Temple and Schur bounds for Fe₃Cr as a three-armed star

Site 1 is Cr³⁺ (s = 3/2); sites 2, 3, 4 are Fe³⁺ (s = 5/2). H = Σ J Sᵢ·Sⱼ over 3 bonds (model values, cm⁻¹):
J = 40 on 1–4
J = 30 on 1–3
J = 25 on 1–2
Bound E(S), the lowest energy of total spin S, and find the ground state's spin.

Bounds are rounded outwards (lower ones down, upper ones up), and the squared elements w and the terms of Schur's sum are rounded up. Errors and differences come from the printed numbers.

With S(…) summing spins, H is H₀ = 30 S₁·S(2,3,4) plus V = −5 S₁·S₂ + 10 S₁·S₄. If S(2,4) and S(2,3,4) have spins a and b, H₀ has Kambe's levels ε = −15 b(b+1) + 15 S(S+1) − 56.25. Piece by piece,
  −5 S₁·S₂ ≥ −5×(3/2)×(5/2) = −18.75
  10 S₁·S₄ ≥ −10×(3/2)×(5/2 + 1) = −52.5
So V ≥ −18.75 − 52.5 = −71.25.

By Weyl, a sector's nth level is at least its nth ε − 71.25; ρ is this bound for n = 2. Its first Kambe state has ⟨H⟩ = η ≥ E, where each bond of V adds J × projection factors × the dot product of the groups it joins. V's squared elements w to other states follow from 6j symbols, and only nonzero ones are listed. Temple gives E ≥ η − Σw/(ρ − η) if η < ρ. The Schur complement gives E ≥ L if L < ρ and Σ w/(ε − 71.25 − L) ≤ η − L.

S = 6, 10 multiplets: (a, b) = (5, 15/2) at ε = −382.5, (4, 13/2) at −157.5, (5, 13/2) at −157.5, (3, 11/2) at 37.5, …
  η = −382.5 − 5×(1/3)×(−51/4) + 10×(1/3)×(−51/4) = −403.75, and ρ = −228.75.
  To (4, 13/2) at −157.5: w = (−5 − 10)²×12/7 < 385.8
  To (5, 13/2) at −157.5: w = (−5 + 10)²×4/7 < 14.29
  Temple: E ≥ −403.75 − 400.09/175 ≥ −406.04.
  Schur: L = −406.01 works, as 385.8/177.26 + 14.29/177.26 ≤ 2.177 + 0.081 = 2.258 ≤ 2.26.

S = 5, 14 multiplets: (a, b) = (4, 13/2) at ε = −337.5, (5, 13/2) at −337.5, (3, 11/2) at −142.5, (4, 11/2) at −142.5, …
  η = −337.5 − 5×(4/13)×(−45/4) + 10×(4/13)×(−45/4) = −9225/26, between −354.808 and −354.807. The lowest ε is degenerate, so Weyl's E ≥ −408.75 stands.

S = 4, 18 multiplets: (a, b) = (3, 11/2) at ε = −292.5, (4, 11/2) at −292.5, (5, 11/2) at −292.5, (2, 9/2) at −127.5, …
  η = −292.5 − 5×(3/11)×(−39/4) + 10×(3/11)×(−39/4) = −13455/44, between −305.796 and −305.795. The lowest ε is degenerate, so Weyl's E ≥ −363.75 stands.

Diagonalization certifies −405.42663 ≤ E(6) ≤ −405.42662. Errors from that upper end, relative to η − E ≈ −403.75 + 405.42662 = 1.67662, with Schur and Ritz keeping the lowest Kambe states exactly:
  Weyl: ≥ −453.75 (2882%)
  Temple: ≥ −406.04 (37%)
  1 state: ≥ −406.01 (35%), ≤ −403.75 (100%)
  3 states: ≥ −405.4299 (0.20%), ≤ −405.409 (1.1%)
  6 states: ≥ −405.42664 (<0.01%), ≤ −405.42653 (<0.01%)
Second-order perturbation theory, −403.75 − 385.8/225 − 14.29/225 ≈ −405.53, is too low by 6.2% of η − E.

For other spins Weyl gives E(3) ≥ −318.75 from (2, 9/2), E(2) ≥ −273.75 from (1, 7/2), E(7) ≥ −243.75 from (5, 15/2), and no less for the rest. That leaves S = 5 and 6 open. With every sector diagonalized, E(6) ≤ −405.42662 and any other spin has E ≥ −366.017, so 6 is lowest, by at least 39.40962 cm⁻¹.